Choosing moments to bound the energy of a seven-site cluster with 13 bonds in the Hubbard model

The seven sites have one orbital each, and the 13 bonds are 1–2–3–4–5–6, 1–4, 1–5, 1–6, 1–7, 2–5, 3–6, 3–7 and 5–7. The Hamiltonian is H = −t Σ hᵢⱼ + U Σ nᵢ↑nᵢ↓, where hᵢⱼ = Σσ (c†ᵢσ cⱼσ + h.c.) hops along a bond. Here t = −1 and U = 4, so energies are in units of |t|.

E₀ is the lowest energy of this finite lattice model with six electrons. Which of 11 families of constraints raise a lower bound on it most cheaply?

Bounds are rounded outwards (lower ones down, upper ones up), and in the table of candidates, shares between 1.5% and 2% are rounded down. Unless stated otherwise, gaps and percentages come from the printed numbers.

The one-electron levels are −3.176, −1, 0 (three times), 0.327 and 3.848, so six free electrons leave an open shell, with two in the three orbitals at 0, at a total of −8.35. With the interaction, the best determinant found, with Sᶻ = 2, gives E₀ ≤ −5.081, and a Lanczos vector of spin 1 over 1225 determinants gives E₀ ≤ −5.355. Their difference, 0.274, serves as the correlation energy.

A ground state makes the matrix ⟨A†B⟩ positive semidefinite for A, B in any list of operators, and has ⟨A†(Σnᵢ − 6)⟩ = 0, so the least ⟨H⟩ under these conditions is a lower bound. The first list has 1, cᵢσ, nᵢ, nᵢ↑nᵢ↓, cᵢ↑cᵢ↓, the spins Sᵢ and their adjoints. Averaging over spin rotations and the 48 permutations of the sites that preserve H leaves 39 unknown moments, and the bound is −7.925. No state has the optimal moments found. They make site 1 empty, single and double with probabilities p₀ = 0.000, p₁ = 1.000 and p₂ = 0.000, for which Cauchy–Schwarz limits √(⟨h₁₂⟩² + ⟨h₁₄⟩² + ⟨h₁₅⟩² + ⟨h₁₆⟩² + ⟨h₁₇⟩²) to √(8p₁)(√p₀ + √p₂) = 0.00, yet they have √(0.453² + 0.453² + 1.270² + 0.453² + 0.453²) = 1.56.

At site 2 the equations of motion are
  [c₂↑, H] = c₁↑ + c₃↑ + c₅↑ + 4n₂↓c₂↑,
  [n₂↓c₂↑, H] = 4n₂↓c₂↑ + (n₂↓c₁↑ − S⁻₂c₁↓ + c†₁↓c₂↑c₂↓) + (n₂↓c₃↑ − S⁻₂c₃↓ + c†₃↓c₂↑c₂↓) + (n₂↓c₅↑ − S⁻₂c₅↓ + c†₅↓c₂↑c₂↓).
They suggest some of these 11 candidates, each taken together with adjoints, spin-rotated images and i ↔ j:
- Hubbard operators: nᵢ↓cᵢ↑ on the 7 sites
- bond hops: c†ᵢσ cⱼσ′ on the 13 bonds
- bond pairs: cᵢσ cⱼσ′ on the 13 bonds
- spin-dressed electrons: Sᶻᵢcⱼ↑ + S⁻ᵢcⱼ↓ on the 13 bonds
- charge-dressed electrons: nᵢcⱼ↑ on the 13 bonds
- pair-dressed holes: c†ⱼ↓cᵢ↑cᵢ↓ on the 13 bonds
- spin-3/2 operators: S⁺ᵢcⱼ↓ on the 13 bonds
- spin twists: Sᵢ×Sⱼ on the 13 bonds
- distant spin dressings: Sᶻᵢcₖ↑ + S⁻ᵢcₖ↓ on the 8 pairs i, k two bonds apart
- two-site density matrices: ρ ⪰ 0 on the 13 bonds
- three-site density matrices: ρ ⪰ 0 on the 30 connected triples

Each round tries every candidate left. The table gives the share of the remaining gap that it closes, and in brackets the moments that it adds. Of those that close at least 2% and a third of the round's largest share, the best per added moment is kept. A row ends when its family is kept. We stop after six rounds. Figures for sets whose bounds aren't printed use unrounded values.

candidate | round 1 | round 2 | round 3 | round 4 | round 5 | round 6
Hubbard operators | 49% (13)
bond hops | 28% (45) | 7% (40) | 3% (40) | 3% (34) | 1% (23) | 1.5% (14)
bond pairs | 16% (27) | 0% (22) | 0% (22) | 0% (22) | 0% (17) | 0.2% (12)
spin-dressed electrons | 0% (44) | 59% (45) | 47% (45) | 50% (54)
charge-dressed electrons | 15% (43) | 15% (44) | 8% (44) | 5% (62) | 17% (61)
pair-dressed holes | 18% (39) | 4% (46) | 5% (46) | 5% (57) | 13% (60) | 22% (74)
spin-3/2 operators | 0% (41) | 0% (35) | 0.2% (35) | 0% (27) | 1% (0) | 0.3% (0)
spin twists | 0% (7) | 0% (7) | 1.6% (7) | <0.1% (7) | 0% (7) | 0% (7)
distant spin dressings | 0% (21) | 44% (22) | 46% (22)
two-site density matrices | 19% (8) | 23% (0)
three-site density matrices | 38% (207) | 50% (194) | 35% (194) | 3% (186) | 8% (152) | 7% (124)

round | added | moments | largest block | seconds for the kept set | E₀ ≥ | gap/correlation energy
1 | Hubbard operators | 52 | 6 | 0.03 | −6.658 | 476%
2 | two-site density matrices | 52 | 6 | 0.05 | −6.356 | 365%
3 | distant spin dressings | 74 | 11 | 0.06 | −5.897 | 198%
4 | spin-dressed electrons | 128 | 16 | 0.09 | −5.625 | 99%
5 | charge-dressed electrons | 189 | 21 | 0.1 | −5.580 | 82%
6 | pair-dressed holes | 263 | 26 | 0.2 | −5.531 | 64%

The spin-dressed electrons work together with the Hubbard operators: they raise the bound by under 0.001 in round 1, but by 0.770 in round 2. Once the distant spin dressings are in, the gain from three-site density matrices falls from 0.347 to 0.017. Leaving one family out of the final set multiplies its gap by 6.5 (Hubbard operators), 1.00 (two-site density matrices), 2.4 (distant spin dressings), 2.6 (spin-dressed electrons), 1.34 (charge-dressed electrons) and 1.28 (pair-dressed holes).

Here are some uncertified moments of the optima found, beside the symmetry-averaged trial state's. Some spin correlations are left out.

moment | round 1 | round 2 | round 6 | trial state
⟨n₁⟩ | 0.840 | 0.824 | 0.839 | 0.766
⟨n₂⟩ | 0.937 | 0.942 | 0.910 | 0.980
⟨n₃⟩ | 0.572 | 0.583 | 0.682 | 0.550
⟨n₁↑n₁↓⟩ | 0.028 | 0.041 | 0.046 | 0.032
⟨n₂↑n₂↓⟩ | 0.023 | 0.024 | 0.041 | 0.063
⟨n₃↑n₃↓⟩ | 0.027 | 0.027 | 0.036 | 0.032
⟨h₁₂⟩ | −0.478 | −0.489 | −0.448 | −0.452
⟨h₁₅⟩ | −0.745 | −0.597 | −0.566 | −0.469
⟨h₂₃⟩ | −0.696 | −0.668 | −0.636 | −0.667
⟨S₁·S₂⟩ | – | – | −0.072 | −0.216
⟨S₁·S₅⟩ | – | – | −0.036 | 0.108
⟨S₂·S₃⟩ | – | – | −0.093 | −0.078

With the multipliers checked in interval arithmetic, the families kept give −5.531 ≤ E₀ ≤ −5.355. For other values of U, here is the bracket with the first list and Hubbard operators, and the share of it that one more family closes.

U | −8 | −2 | 1 | 2 | 8 | 16
E₀ ≤ | −27.288 | −12.412 | −7.287 | −6.411 | −4.510 | −3.986
E₀ ≥ | −28.256 | −12.841 | −7.528 | −7.106 | −6.129 | −5.597
bond hops | 1% | 0.1% | 16% | 16% | 4% | 3%
bond pairs | 0% | 0% | 1% | 1% | 0% | 0%
spin-dressed electrons | 12% | 12% | 60% | 71% | 56% | 57%
charge-dressed electrons | 52% | 44% | 20% | 19% | 15% | 17%
pair-dressed holes | 24% | 13% | 5% | 9% | 3% | 2%
spin-3/2 operators | 0% | 0% | 0% | 0% | 0% | 0%
spin twists | 0% | 0% | 0% | 0% | 0% | 0%
distant spin dressings | 13% | 28% | 57% | 48% | 41% | 34%
two-site density matrices | 18% | 1% | 6% | 22% | 23% | 29%
three-site density matrices | 74% | 65% | 46% | 55% | 50% | 54%